Ising model on the honeycomb lattice, with J₁, J₃, J₄, J₅ and J₆

The infinite honeycomb lattice consists of the integer points (x, y) with x − y not divisible by 3, with metric R² = x² + xy + y². Each site has a spin σ = ±1, and H = Σ J σᵢσⱼ, counting each pair once, with couplings labelled by symmetry class.

class | R² | example | pairs per site
1 | 1 | (1,0) to (0,1) | 3/2
3 | 4 | (−1,0) to (1,0) | 3/2
4 | 7 | (−2,0) to (0,1) | 3
5 | 9 | (−2,0) to (1,0) | 3
6 | 12 | (−2,0) to (0,2) | 3

Bound the ground-state energy per site, E₀, for (J₁, J₃, J₄, J₅, J₆) = (10, −5, 10, 4, 3), (−10, 9, −10, −9, 9), (8, −1, −1, −1, 1) and (−4, −3, −2, 1, 3).

With spatial averages C = ⟨σᵢσⱼ⟩, the energy per site is E = (3/2)J₁C₁ + (3/2)J₃C₃ + 3J₄C₄ + 3J₅C₅ + 3J₆C₆. An inequality that holds in every state of a small cluster can be averaged over all the cluster's symmetry images. That makes it a linear constraint on these moments in any configuration, periodic or not. Below, a, b, c, … are the values on a cluster's sites, in order, and brackets give the classes of their pairs. Each step adds a constraint that the last optimum violates, and minimizes E again. The steps were picked from a wider search, with the final certificate known.

For (10, −5, 10, 4, 3), E = 15C₁ − (15/2)C₃ + 30C₄ + 12C₅ + 9C₆. Term by term, E ≥ −147/2 at the moments (C₁, C₃, C₄, C₅, C₆) = (−1, 1, −1, −1, −1).
On the triangle a (−2,0), b (1,0), c (0,1) [bc in class 1; ac in 4; ab in 5], ⟨(a+b+c)²⟩ = 3 + 2C₁ + 2C₄ + 2C₅ ≥ 1, as the sum is odd, so L₁ = 1 + C₁ + C₄ + C₅ ≥ 0. It was −2 at the last optimum; now linear programming gives E ≥ −99/2 at (−1, 1, −1, 1, −1).
On the triangle a (1,−1), b (−2,0), c (0,2) [ab, ac in 4; bc in 6], (a+b+c)² ≥ 1 gives L₂ = 1 + 2C₄ + C₆ ≥ 0. It was −2; now E ≥ −63/2 at (−1, 1, −1, 1, 1).
On (−1,0), (1,0), (2,0) [bc in 1; ab in 3; ac in 5], (b+c−a)² ≥ 1 gives L₃ = 1 + C₁ − C₃ − C₅ ≥ 0. It was −2; now E ≥ −30 at (−1/2, 1, 0, −1/2, −1).
On (−1,0), (1,0), (1,2) [ab, bc in 3; ac in 6], (a−b+c)² ≥ 1 gives L₄ = 1 − 2C₃ + C₆ ≥ 0. It was −2; now E ≥ −57/2 at (0, 1, −1, 0, 1).
On (−1,0), (2,0), (0,2) [bc in 3; ac in 4; ab in 5], (a−b+c)² ≥ 1 gives L₅ = 1 − C₃ + C₄ − C₅ ≥ 0. It was −1; now E ≥ −105/4 at (−1/2, 1/2, −1/2, 0, 0).
On a (0,−1), b (1,0), c (2,0), d (−2,2), e (0,2) [bc in 1; ab, be in a further class 2, with R² = 3; ce, de in 3; ac, ad, bd in 4; ae in 5; cd in 6], ⟨(a+b+c+d−e)²⟩ = 5 + 2C₁ − 4C₃ + 6C₄ − 2C₅ + 2C₆ ≥ 1, so L₆ = 2 + C₁ − 2C₃ + 3C₄ − C₅ + C₆ ≥ 0. It was −1; now E ≥ −51/2 at (1, 1, −1, −1, 1).
On (0,1), (3,1), (0,4) [all pairs in class 5], (a+b+c)² ≥ 1 gives L₇ = 1 + 3C₅ ≥ 0. It was −2; now E ≥ −49/2 at (−1/3, 1/3, −1/3, −1/3, −1/3).
On a (3,−1), b (1,0), c (2,0), d (−1,1), e (0,1), f (0,2), g (1,3) [ac, bc, be, de, ef in 1; ab, bd, bf, ce, df, fg in 2; cf in 3; ae, cd, cg, eg in 4; af, bg in 5; ad, ag, dg in 6], ⟨(a+b+2c+d+e−f+2g)²⟩ = 13 + 10C₁ − 4C₃ + 18C₄ + 2C₅ + 10C₆ ≥ 1, so L₈ = 6 + 5C₁ − 2C₃ + 9C₄ + C₅ + 5C₆ ≥ 0. It was −4/3; now E ≥ −143/6 at (−1/9, 1/3, −5/9, −1/3, 1/9).
The certificate is E + 143/6 = (37/4)L₁ + (13/4)L₂ + (13/4)L₆ + (11/6)L₇ + (1/2)L₈, in which no term is negative. From above, a search of periodic cells suggests σ = −1 only at (0,−1), (1,−1), (−1,0), (1,0), (4,0), (−1,1), (0,1), (2,1), (0,5), with periods (3,3), (−3,6) (18-site 3×3 cell). Per cell 15 of 27, 9 of 27, 42 of 54, 36 of 54 and 24 of 54 pairs are antiparallel, which matches the optimum, so E₀ = −143/6.
Relative to the ordering energy (a uniformly random configuration’s energy minus this one’s), 143/6, the gap went 208%, 108%, 32%, 26%, 20%, 10%, 7.0%, 2.8%, 0, and dropping one constraint reopens it to 26% (L₁), 9.1% (L₂), 9.1% (L₆), 7.0% (L₇) or 2.8% (L₈). For general couplings the multipliers are (2J₁ + 3J₃ + 8J₄ − 16J₆)/4 on L₁, (3J₃ + 8J₄ − 4J₁ − 4J₆)/4 on L₂, (2J₄ − J₁ − 3J₃ − 4J₆)/4 on L₆, (6J₅ + 4J₆ − 2J₁ − 3J₃ − 2J₄)/6 on L₇ and (J₁ − 2J₄ + 4J₆)/4 on L₈. Varying J₄ alone, the proof holds for 67/8 ≤ J₄ ≤ 11.

For (−10, 9, −10, −9, 9), E = −15C₁ + (27/2)C₃ − 30C₄ − 27C₅ + 27C₆. With L₁ to L₈, E ≥ −225/2 at (1, −1, 1, 1, −1).
On the sites of L₂, (b+c−a)² ≥ 1 gives L₉ = 1 − 2C₄ + C₆ ≥ 0. It was −2; now E ≥ −165/2 at (1, −1, 0, 1, −1).
On the sites of L₃, (a+b−c)² ≥ 1 gives L₁₀ = 1 − C₁ + C₃ − C₅ ≥ 0. It was −2; now E ≥ −54 at (0, 0, 0, 1, −1).
On (2,−2), (−2,0), (0,2) [all pairs in class 6], (a+b+c)² ≥ 1 gives L₁₁ = 1 + 3C₆ ≥ 0. It was −2; now E ≥ −93/2 at (1/3, 1/3, 1/3, 1, −1/3).
On a (2,−2), b (−2,0), c (−1,0), d (1,0), e (0,1), f (0,2) [bc, de, ef in 1; ad, ce, df in 2; cd in 3; ac, ae, be, cf in 4; bd in 5; ab, af, bf in 6], ⟨(2c+d+e−a−2b−f)²⟩ = 12 − 8C₁ + 4C₃ − 14C₄ − 4C₅ + 10C₆, so L₁₂ = 6 − 4C₁ + 2C₃ − 7C₄ − 2C₅ + 5C₆ ≥ 0. It was −2/3; now E ≥ −46 at (0, 0, 1/3, 1, −1/3).
On the sites of L₅, (b+c−a)² ≥ 1 gives L₁₃ = 1 + C₃ − C₄ − C₅ ≥ 0. It was −1/3; now E ≥ −265/6 at (7/27, 7/27, 7/27, 1, −1/3).
On a (2,−2), b (1,−1), c (−2,0), d (−1,0), e (1,0), f (0,1), g (0,2) [ab, be, cd, ef, fg in 1; ae, bd, bf, df, eg in 2; de in 3; ad, af, bc, bg, cf, dg in 4; ce in 5; ac, ag, cg in 6], ⟨(a−b+2c−d−e−f+2g)²⟩ = 13 − 6C₁ + 2C₃ − 20C₄ − 4C₅ + 16C₆ ≥ 1, so L₁₄ = 6 − 3C₁ + C₃ − 10C₄ − 2C₅ + 8C₆ ≥ 0. It was −16/9; now E ≥ −79/2 at (1/9, 1/9, 1/9, 1, −1/3).
The certificate is E + 79/2 = (57/8)L₁₀ + 2L₁₁ + (15/4)L₁₃ + (21/8)L₁₄ + (87/8)(1 − C₅). Take σ = −1 only where x ≡ 0 mod 3 (6-site √3×√3 cell). Per cell 4 of 9, 4 of 9, 8 of 18, 0 of 18 and 12 of 18 pairs are antiparallel, which matches the optimum, so E₀ = −79/2.
Relative to the ordering energy, 79/2, the gap went 185%, 109%, 37%, 18%, 16%, 12%, 0, and dropping one constraint reopens it to 15% (L₁₀), 5.8% (L₁₁), 13% (L₁₃) or 12% (L₁₄). The simpler choice of σ = +1 everywhere has moments (1, 1, 1, 1, 1), so the certificate's nonzero term is L₁₁ = 4, and it lies 2·4 = 8 above the lower bound.

For (8, −1, −1, −1, 1), E = 12C₁ − (3/2)C₃ − 3C₄ − 3C₅ + 3C₆. With L₁ to L₁₄, E ≥ −29/2 at (−1, −1/3, 1/3, 1/3, −1/3).
On the sites of L₁, (b+c−a)² ≥ 1 gives L₁₅ = 1 + C₁ − C₄ − C₅ ≥ 0. It was −2/3; now E ≥ −27/2 at (−1, 1/3, 1/3, −1/3, −1/3).
On a (0,−1), b (−1,0), c (1,0), d (2,0), e (0,1), f (−2,2), g (0,2) [ab, cd, ce, eg in 1; ac, be, bf, cg, de, ef in 2; ae, bc, dg, fg in 3; ad, af, bg, cf in 4; ag, bd in 5; df in 6], ⟨(c+d+e+f+g−a−b)²⟩ = 7 + 8C₁ − 4C₄ − 4C₅ + 2C₆ ≥ 1, so L₁₆ = 3 + 4C₁ − 2C₄ − 2C₅ + C₆ ≥ 0. It was −4/3; now E ≥ −41/4 at (−5/6, 1/2, 1/6, −1/3, 0).
On a (1,0), b (0,1), c (2,1), d (3,1), e (0,2), add these lines, whose means follow the arrows:
  2(ab + be) + cd → 5C₁
  −bc → −C₃
  −(ad + de) → −2C₄
  −bd → −C₅
  2ae − (ac + ce) → 0, in class 2
Over 2⁵ states the least sum is −3, so L₁₇ = 3 + 5C₁ − C₃ − 2C₄ − C₅ ≥ 0. It was −5/3; now E ≥ −89/10 at (−7/9, −23/45, −7/45, −1/15, −1/3).
On (0,−2), (1,0), (2,0) [bc in 1; ab in 4; ac in 6], (a+b+c)² ≥ 1 gives L₁₈ = 1 + C₁ + C₄ + C₆ ≥ 0. It was −4/15; now E ≥ −17/2 at (−7/9, −7/9, 1/9, −1/3, −1/3).
The certificate is E + 17/2 = (1/4)L₁₁ + (3/4)L₁₆ + (3/2)L₁₇ + (3/2)L₁₈. Take σ = −1 only where 7x − y ≡ 1, 2, 5, 7, 11, 16, 20, 22 mod 24 (16-site cell). Per cell 20 of 24, 16 of 24, 24 of 48, 24 of 48 and 32 of 48 pairs are antiparallel, and the moments are (−2/3, −1/3, 0, 0, −1/3), so E₀ = −17/2.
Relative to the ordering energy, 17/2, the gap went 71%, 59%, 21%, 4.7%, 0, and dropping one constraint reopens it to 2.9% (L₁₁), 5.9% (L₁₆), 21% (L₁₇) or 4.7% (L₁₈). The simpler choice of σ = −1 only where x − y ≡ 1, 4, 8, 11 mod 12 (8-site cell) has moments (−2/3, 0, 0, −1/3, −1/3), so the certificate's nonzero term is L₁₆ = 2/3, and it lies (3/4)·(2/3) = 1/2 above the lower bound.

For (−4, −3, −2, 1, 3), E = −6C₁ − (9/2)C₃ − 6C₄ + 3C₅ + 9C₆. With L₁ to L₁₈, E ≥ −123/10 at (1, 1/3, 2/15, −1/3, −1/3).
On the sites of L₁₈, (a−b+c)² ≥ 1 gives L₁₉ = 1 − C₁ − C₄ + C₆ ≥ 0. It was −7/15; now E ≥ −19/2 at (1, 1/3, −1/3, −1/3, −1/3).
On the sites of L₃, (a−b+c)² ≥ 1 gives L₂₀ = 1 − C₁ − C₃ + C₅ ≥ 0. It was −2/3, but (1/3, 1/3, 1/3, −1/3, −1/3) still reaches −19/2.
On a (0,−1), b (3,−1), c (1,0), d (2,0), e (−1,1), f (0,1), g (2,1), k (0,2) [bd, cd, cf, dg, ef, fk in 1; ac, ae, bc, bg, ce, cg, ck, df, ek, gk in 2; af, dk, fg in 3; ad, bf, de in 4; ab, ak, bk, eg in 5; ag, be in 6], ⟨(a+2b−c−d+e−f+g+k)²⟩ = 11 − 6C₁ − 6C₃ − 8C₄ + 12C₅ + 6C₆ ≥ 1, so L₂₁ = 5 − 3C₁ − 3C₃ − 4C₄ + 6C₅ + 3C₆ ≥ 0. It was −4/3; now E ≥ −125/14 at (11/21, 1/3, 1/7, −1/7, −1/3).
On (0,−1), (1,0), (2,1) [ab, bc in 2; ac in 6], (a−b+c)² ≥ 1 gives 1 + C₆ − 2C₂ ≥ 0. On a (2,−2), b (−2,0), c (−1,0), d (0,1), e (0,2) [bc, de in 1; cd in 2; ac, ad, bd, ce in 4; ab, ae, be in 6], ⟨(a+b−c−d+e)²⟩ = 5 − 4C₁ − 8C₄ + 6C₆ + 2C₂ ≥ 1, so 2 − 2C₁ − 4C₄ + 3C₆ + C₂ ≥ 0. Adding these two with weights 1 and 2 cancels C₂ and leaves L₂₂ = 5 − 4C₁ − 8C₄ + 7C₆ ≥ 0. It was −4/7; now E ≥ −17/2 at (2/3, 1/3, 0, 0, −1/3).
The certificate is E + 17/2 = (3/4)L₄ + L₁₁ + 3L₂₀ + (3/4)L₂₂. Take σ = −1 only where x + y ≡ 0, 1, 2, 3 mod 8 (16-site cell). Per cell 4 of 24, 8 of 24, 24 of 48, 24 of 48 and 32 of 48 pairs are antiparallel, which matches the optimum, so E₀ = −17/2.
Relative to the ordering energy, 17/2, the gap went 45%, 12%, 12%, 5.0%, 0, and dropping one constraint reopens it to 12% (L₄), 10% (L₁₁), 7.8% (L₂₀) or 5.0% (L₂₂). For general couplings the multipliers are (−3J₃ − 6J₅)/4 on L₄, (J₁ + 2J₃ + 6J₄ + 6J₅ + 8J₆)/8 on L₁₁, 3J₄ − 3J₁ − 6J₅ on L₁₉, 3J₅ on L₂₀ and (3J₁ − 6J₄ + 6J₅)/8 on L₂₂. Varying J₄ alone, the proof holds for −2 ≤ J₄ ≤ −1.

The searches whose results were kept took 1 s.